Freezing one spin at a time: a lower bound for a 13-site piece of the square lattice in the attractive Hubbard model

The sites, with one orbital each, lie on a square grid:

 1   2   3
 4   5   6   7
         8   9  10  11
                12  13

The 16 nearest-neighbour bonds are 1–2–3, 4–5–6–7, 8–9–10–11, 12–13, 1–4, 2–5, 3–6, 6–8, 7–9, 10–12 and 11–13. The Hamiltonian is H = −Σ tᵢⱼhᵢⱼ + U Σ nᵢ↑nᵢ↓, where hᵢⱼ = Σσ (c†ᵢσ cⱼσ + h.c.) hops along a bond. The hopping tᵢⱼ is −0.3 on the diagonals 1–5, 2–4, 2–6, 3–5, 3–7, 5–8, 6–9, 7–8, 7–10, 9–12, 10–13 and 11–12, and 1 on the other bonds, with U = −4.

We bound E₀, the lowest energy of this finite lattice model with 12 electrons, from below using only 13×13 matrices.

Bounds are rounded outwards (lower ones down, upper ones up), unless marked “about”. Gaps and percentages come from the printed numbers.

The one-electron levels are −2.093, −1.878, −1.626, −1.058, −0.956, −0.365, −0.358, −0.272, 0.169, 0.755, 1.855, 2.574 and 3.252, so 12 free electrons close a shell below a gap of 0.007. Minimizing the one-body part and the interaction separately gives about −39.95. From above, the best determinant found gives −30.813 and a matrix-product state of bond dimension 200 gives E₀ ≤ −31.875, a correlation energy of 1.062.

Every multiplet has a state with six electrons of each spin. Write H = H↑ + H↓, where H↑ has the up spins' one-body terms and half of the interaction. The down electrons don't move in H↑ (a Falicov–Kimball model), so its minimum is found by freezing them on six sites, lowering those by 2, and filling the lowest six levels. H↓ has the same minimum. There are 1,716 patterns, and all were bounded in interval arithmetic in 0.06 s. These are the lowest eight and the highest two. A bond is cut if just one of its ends holds a frozen electron.

frozen on | equivalent patterns | nearest-neighbour bonds cut | moving electrons there | energy ≥
{2, 4, 6, 9, 11, 12} | 1 | 16 | 4.98 | −16.6585
{2, 4, 6, 9, 10, 13} | 1 | 15 | 4.96 | −16.5798
{2, 4, 6, 7, 10, 13} | 1 | 14 | 4.93 | −16.4388
{2, 5, 6, 9, 11, 12} | 1 | 13 | 4.90 | −16.4192
{1, 3, 5, 7, 10, 13} | 1 | 14 | 4.91 | −16.3904
{1, 5, 6, 9, 11, 12} | 1 | 14 | 4.98 | −16.3842
{2, 4, 6, 8, 10, 13} | 1 | 14 | 4.96 | −16.3545
{2, 4, 7, 8, 10, 13} | 1 | 14 | 4.96 | −16.3536
{1, 2, 3, 4, 11, 13} | 1 | 5 | 4.32 | −15.1254
{1, 2, 3, 8, 12, 13} | 1 | 7 | 4.31 | −15.0709

With {2, 4, 6, 9, 11, 12} frozen, the filled levels are −3.312, −3.096, −2.906, −2.643, −2.467 and −2.233, and the next is −0.602. No pattern cuts more than its 16 bonds. Before rounding, the filled levels add up to the table's first energy, so E₀ ≥ 2×(−16.6585) = −33.3170. That closes 82% of the distance from −39.95 to the upper bound and leaves 136% of the correlation energy.

Nothing yet makes the frozen and the moving electrons share one density, as the two spins do at Sᶻ = 0 in any multiplet. Adding Σ wᵢ(nᵢ↑ − nᵢ↓) to H↑ and subtracting it from H↓ leaves H unchanged, and keeps the halves mirror images. A moving electron now pays wᵢ and a frozen one −wᵢ. The table gives densities per spin and site for the pattern above, each rounded on its own, and tuned values of w, with w₁ = 0.

site | frozen | moving | trial state | w
1 | 0 | 0.15 | 0.34 | 0
2 | 1 | 0.82 | 0.61 | −0.17
3 | 0 | 0.14 | 0.37 | 0.01
4 | 1 | 0.84 | 0.53 | −0.17
5 | 0 | 0.16 | 0.42 | 0.04
6 | 1 | 0.79 | 0.65 | 0.2
7 | 0 | 0.11 | 0.32 | 0.38
8 | 0 | 0.12 | 0.25 | 0.54
9 | 1 | 0.80 | 0.60 | 0.1
10 | 0 | 0.20 | 0.52 | 0.14
11 | 1 | 0.87 | 0.44 | −0.07
12 | 1 | 0.86 | 0.48 | −0.11
13 | 0 | 0.15 | 0.50 | −0.01

lowest patterns now | bonds cut | filled levels' sum ≥ | Σw over the pattern | energy ≥
{2, 4, 6, 9, 11, 12} | 16 | −16.7260 | −0.22 | −16.5060
{2, 4, 6, 9, 10, 13} | 15 | −16.4159 | 0.09 | −16.5059
{1, 3, 5, 8, 10, 13} | 14 | −15.7853 | 0.72 | −16.5053
{1, 3, 5, 7, 10, 13} | 14 | −15.9452 | 0.56 | −16.5052
{1, 5, 7, 8, 10, 13} | 14 | −15.4142 | 1.09 | −16.5042
{2, 4, 6, 7, 10, 13} | 14 | −16.0978 | 0.37 | −16.4678

So E₀ ≥ 2×(−16.5060) = −33.0120, and the gap shrinks by 21%, to 107% of the correlation energy. For other U and electron numbers N the same steps give:

U | N | a lowest pattern at w = 0 | bonds cut | E₀ ≥ | with tuned w | E₀ ≤ (determinant)
0.5 | 12 | {2, 4, 7, 8, 11, 12} | 13 | −14.967 | −14.802 | −14.588
2 | 12 | {1, 3, 5, 8, 11, 12} | 13 | −12.558 | −12.250 | −10.837
4 | 12 | {1, 4, 7, 8, 10, 13} | 11 | −10.618 | −10.175 | −7.587
8 | 12 | {1, 4, 7, 8, 10, 13} | 11 | −8.545 | −8.097 | −5.198
16 | 12 | {1, 3, 4, 5, 7, 8} | 9 | −7.000 | −6.635 | −3.902
−4 | 6 | {2, 6, 10} | 10 | −17.978 | −17.401 | −16.223
−4 | 8 | {2, 6, 9, 13} | 12 | −23.257 | −22.817 | −21.155
−4 | 10 | {2, 4, 6, 9, 13} | 14 | −28.387 | −27.980 | −26.010
−4 | 14 | {1, 3, 5, 7, 8, 10, 13} | 16 | −37.600 | −37.452 | −35.019
−4 | 16 | {1, 3, 5, 7, 8, 10, 11, 12} | 14 | −41.624 | −41.308 | −38.914
−4 | 18 | {2, 3, 4, 5, 7, 8, 10, 11, 12} | 11 | −45.370 | −44.955 | −42.663